The 4sσ level of PH¹⁵⁺ at R = 1.5 bohr

An electron in ℝ³ has H = −½Δ − 15/r_A − 1/r_B in atomic units, with A and B fixed 1.5 apart. In ξ = (r_A+r_B)/1.5 and η = (r_B−r_A)/1.5, 4sσ has axial angular momentum m = 0, 3 nodes in ξ and no node in η. We enclose the 4sσ eigenvalue E.

Bounds are rounded outwards (lower ones down, upper ones up). Gaps and percentages come from the printed numbers, unless stated otherwise.

At R = 0 the level is the 4s state of charge 16, at −8. At large R, 4sσ becomes A's n = 4 parabolic state with n₁ = 3, n₂ = 0, at −225/32.

With E = −(8/9)p², 2r_Ar_B(H−E) splits into
X = −∂(ξ²−1)∂ + p²(ξ²−1) − 24ξ on ξ > 1 and Y = −∂(1−η²)∂ + p²(1−η²) − 21η on |η| < 1.
Let α be X's fourth eigenvalue, and β Y's lowest. Both grow with p, and they cancel at the p of 4sσ. So any p and λ with α ≥ λ ≥ −β prove E ≥ −(8/9)p², and the reverse inequalities prove the reverse.

For a lower bound take p = 2.9 and λ = 13.2, and put ν = 24/2p = 120/29 and x = 5.8(ξ−1). Expand in Laguerre functions, f = e^(−x/2) Σ cₖLₖ(x). X is the diagonal 11.6(k+1/2) − ν(ν−1) − 24, plus D†D with D = x d/dx + x/2 − 91/29. D†D is a sum of squares that link neighbouring k. Dropping the squares that reach k ≥ 5 can only lower X − 13.2. It leaves a diagonal tail ≥ 13.6 and this form, exact in the proof and rounded here:
−44.38c₀² − 32.78c₁² − 21.18c₂² − 9.585c₃² + 2.015c₄² + (3.138c₀ + c₁)² + (2.138c₁ + 2c₂)² + (1.138c₂ + 3c₃)² + (0.1379c₃ + 4c₄)².
Gaussian elimination, here and below on the exact form, gives the pivots −34.5 (c₀), −26.9 (c₁), −15.2 (c₂), 0.201 (c₃), 16.5 (c₄). Each negative one counts an eigenvalue under λ, and with 3 negative pivots, α ≥ 13.2.

On series Σ (2l+1)uₗPₗ(η) of Legendre polynomials, Y + 13.2 has the form Σ [(2l+1)(l²+l−7.8)uₗ² + 21(l+1)(uₗ−uₗ₊₁)² + 8.41(l+1)(l+2)(uₗ−uₗ₊₂)²/(2l+3)]. Dropping the squares that reach l ≥ 6 leaves a tail ≥ 34.2 and this symmetric 6×6 band matrix:
l | diagonal | to l+1 | to l+2 | pivot
0 | 18.81 | −21 | −5.607 | 18.8
1 | 55.69 | −42 | −10.09 | 32.2
2 | 116.0 | −63 | −14.42 | 42.1
3 | 205.2 | −84 | −18.69 | 57.2
4 | 313.2 | −105 | – | 93.8
5 | 367.9 | – | – | 149
With no negative pivot, β ≥ −13.2 and E ≥ −(8/9)(2.9)² ≥ −7.48.

For an upper bound keep every square, but set the coefficients with k ≥ 5 or l ≥ 6 to zero, which can only raise α and β. At p = 2.88, λ = 13 and ν = 25/6, X − 13 gives
−44.43c₀² − 32.91c₁² − 21.39c₂² − 9.874c₃² + 1.646c₄² + (3.167c₀ + c₁)² + (2.167c₁ + 2c₂)² + (1.167c₂ + 3c₃)² + (0.1667c₃ + 4c₄)² + (−0.8333c₄)²,
with pivots −34.4 (c₀), −26.9 (c₁), −15.3 (c₂), −0.0479 (c₃), 27.6 (c₄), so α < 13. Y + 13 gives Σ [(2l+1)(l²+l−8)uₗ² + 21(l+1)(uₗ−uₗ₊₁)² + 8.2944(l+1)(l+2)(uₗ−uₗ₊₂)²/(2l+3)], which is about −3.3 at (u₀, u₁, u₂, u₃, u₄, u₅) = (22, 17, 10, 5, 2, 1). So β < −13 and E < −7.37.

Keeping N Laguerre and L Legendre terms, and tuning p, gives these bounds on E. The spreads are the distances between the two bounds on α, and on β, at the true p.
N | L | α spread | β spread | lower | upper | gap/(−E) | time
0 | 0 | – | – | −12.4 | none | – | 4 ms
5 | 2 | 0.0008 | 13 | −9.03 | −6.19 | 38% | 7 ms
5 | 4 | 0.0008 | 2 | −7.84 | −7.30 | 7.3% | 5 ms
5 | 6 | 0.0008 | 0.07 | −7.417 | −7.400 | 0.23% | 6 ms
5 | 8 | 0.0008 | 0.0005 | −7.40225 | −7.40194 | 0.0042% | 10 ms
6 | 10 | 4×10⁻⁵ | 1×10⁻⁶ | −7.4020683 | −7.4020583 | 0.00014% | 9 ms
8 | 10 | 3×10⁻⁷ | 1×10⁻⁶ | −7.40206383 | −7.40206347 | 4.9×10⁻⁶% | 8 ms
The first row, with no squares, solves 14p + 12/p − 144/p² = 45. With long cuts but one whole group of squares omitted, the bound is −9.66 without D†D (31% too low), −8.18 without 21(1−η) (11% too low) and −7.87 without p²(1−η²) (6.3% too low).

Uncertified, the eigenfunctions of X and Y for 4sσ have ⟨ξ⟩ = 2.012, ⟨ξ²⟩ = 4.849, ⟨η⟩ = 0.878 and ⟨η²⟩ = 0.785. So ⟨1/r_A⟩ = (4/3)(2.012 + 0.878)/(4.849 − 0.785) = 0.948, ⟨1/r_B⟩ = (4/3)(2.012 − 0.878)/(4.849 − 0.785) = 0.372. Their unrounded values give ⟨−½Δ⟩ = 7.19 and, by the virial theorem, dE/dR = 0.14.

Going through the united atom's n = 4 shell, cuts that reach a gap of 0.01% before rounding give:
level | ξ, η nodes | p | N | L | E
4sσ | 3, 0 | 2.9 | 5 | 8 | [−7.4023, −7.4019]
4pσ | 2, 1 | 2.9 | 4 | 9 | [−7.5072, −7.5065]
4pπ | 2, 0 | 2.9 | 4 | 8 | [−7.4472, −7.4465]
4dσ | 1, 2 | 3.0 | 4 | 10 | [−7.7379, −7.7375]
4dπ | 1, 1 | 2.9 | 4 | 9 | [−7.5915, −7.5913]
4dδ | 1, 0 | 2.9 | 3 | 7 | [−7.5066, −7.5058]
4fσ | 0, 3 | 3.1 | 4 | 11 | [−8.6444, −8.6442]
4fπ | 0, 2 | 3.0 | 3 | 10 | [−7.9274, −7.9270]
4fδ | 0, 1 | 2.9 | 3 | 8 | [−7.6991, −7.6985]
4fφ | 0, 0 | 2.9 | 3 | 7 | [−7.5814, −7.5812]
This proves 4fσ < 4fπ < 4dσ < 4fδ < 4dπ < 4fφ < (4pσ, 4dδ, overlapping) < 4pπ < 4sσ.